Ground state of 27 particles with the Coulomb repulsion 1/r in a 3D harmonic trap

27 identical classical particles move in 3 dimensions, each with the energy U = ρ²/2 at distance ρ from the centre. Each of the 351 pairs adds v = 1/r, with r the straight-line distance. Enclose the lowest energy E₀ over all configurations.

Bounds are rounded outwards (lower ones down, upper ones up). Gaps come from the printed bounds.

The tangent in r² at r = 3.01 gives v ≥ 0.49833 − 0.018335r² (rounded outwards). As Σ_pairs r² ≤ 27 Σρ², each particle is left with U − 0.495045ρ² ≥ 0, and E₀ ≥ 174.9.

The best of 600 numerical descents (point group C2), with its particles grouped by ρ, and with distances and energies from the unrounded positions:
particles | ρ | nearest r | ΣU | Σv within
3 | 0.86 to 0.88 | 1.5 to 1.51 | 1.1330 | 1.9931
24 | 2.25 to 2.38 | 1.59 to 1.69 | 63.8520 | 96.8606
Pairs between rows add 31.1164. The total, verified and rounded up, gives E₀ ≤ 194.956.

Let K(x, x′) = Σ_m K_m(ρ, ρ′) P_m(cos γ), with Legendre polynomials of the angle γ at the centre. If each K_m is a positive semidefinite form in a few functions of ρ, then Σ_ij K, with i = j included, is a sum of squares. Subtracting it and sharing the one-body terms among the pairs gives E₀ ≥ 351 min [v − 2K(x, x′) + W(x) + W(x′)] with W = [U − K(x, x)]/26. With functions adapted to the trial configuration above, a semidefinite program picks K at sampled positions, and the minimum is then bounded rigorously on small cells, and far out by the growth of U. Its dual, the relaxed optimum, is a pair distribution that no configuration need have. The table gives its (uncertified) particle count and mean ρ in zones cut midway between the rows above. Gaps are relative to 27a|v′(a)| = 16.6, with a = 1.63 the median nearest distance.
functions for m = 0, 1, … | relaxed optimum | lower bound | gap | seconds
3 1 1 1 | 1.67 at 1.03, 25.33 at 2.05 | 186.75 | 49% | 6.6
4 2 2 1 1 1 | 0.46 at 0.25, 26.54 at 2.14 | 192.73 | 13% | 7.3
5 3 3 2 2 1 1 1 | 2.15 at 0.74, 24.85 at 2.26 | 194.590 | 2.2% | 8.1
6 4 4 3 3 2 2 1 1 1 | 2.75 at 0.84, 24.25 at 2.3 | 194.849 | 0.64% | 12
7 5 4 4 4 3 3 2 2 1 1 1 1 | 2.73 at 0.83, 24.27 at 2.3 | 194.873 | 0.50% | 11

A harmonic costs nothing on a thin shell where its own sum vanishes. On the trial's largest row, the unrounded angles give Σ_ij P_m(cos γ) = 0.0003, 0.11, 0.05, 0.16, 0.09, 0.27, 0.3, 57.94, 99.7, 20.86, 0.45, 9.47 for m = 1 to 12. Of the best kernel's gap of 0.083 (with shares from unrounded values), 13% is the trial's Σ_ij K, led by m = 4 (4%) and m = 6 (3%). Passing from sampled positions to whole cells loses 20%, and the rest is pairs above the minimum.

The number n of particles with ρ < 1.5625 is 3 in the trial and 2.73 in the best kernel's relaxed optimum. Once n is fixed, pairs with two, one or no particles there can have separate minima. For n = 3 a new kernel gives 3 × 0.5568729 + 72 × 0.5556557 + 276 × 0.5550956 ≥ 194.884. One more kernel is made for n = 0 to 2 together and one for n = 4 to 27 together (31 s in all), and each n takes the best bound from any kernel, the earlier ones included:
n | E, at least
0 | 194.987
1 | 194.967
2 | 194.907
3 | 194.884
4 | 194.922
5 | 194.982
6 to 27 | 195.043
Bounds above 194.956 rule out all but n = 2 to 4 for a ground state. In all, 194.884 ≤ E₀ ≤ 194.956, a gap of 0.43% against the tangent's 121%.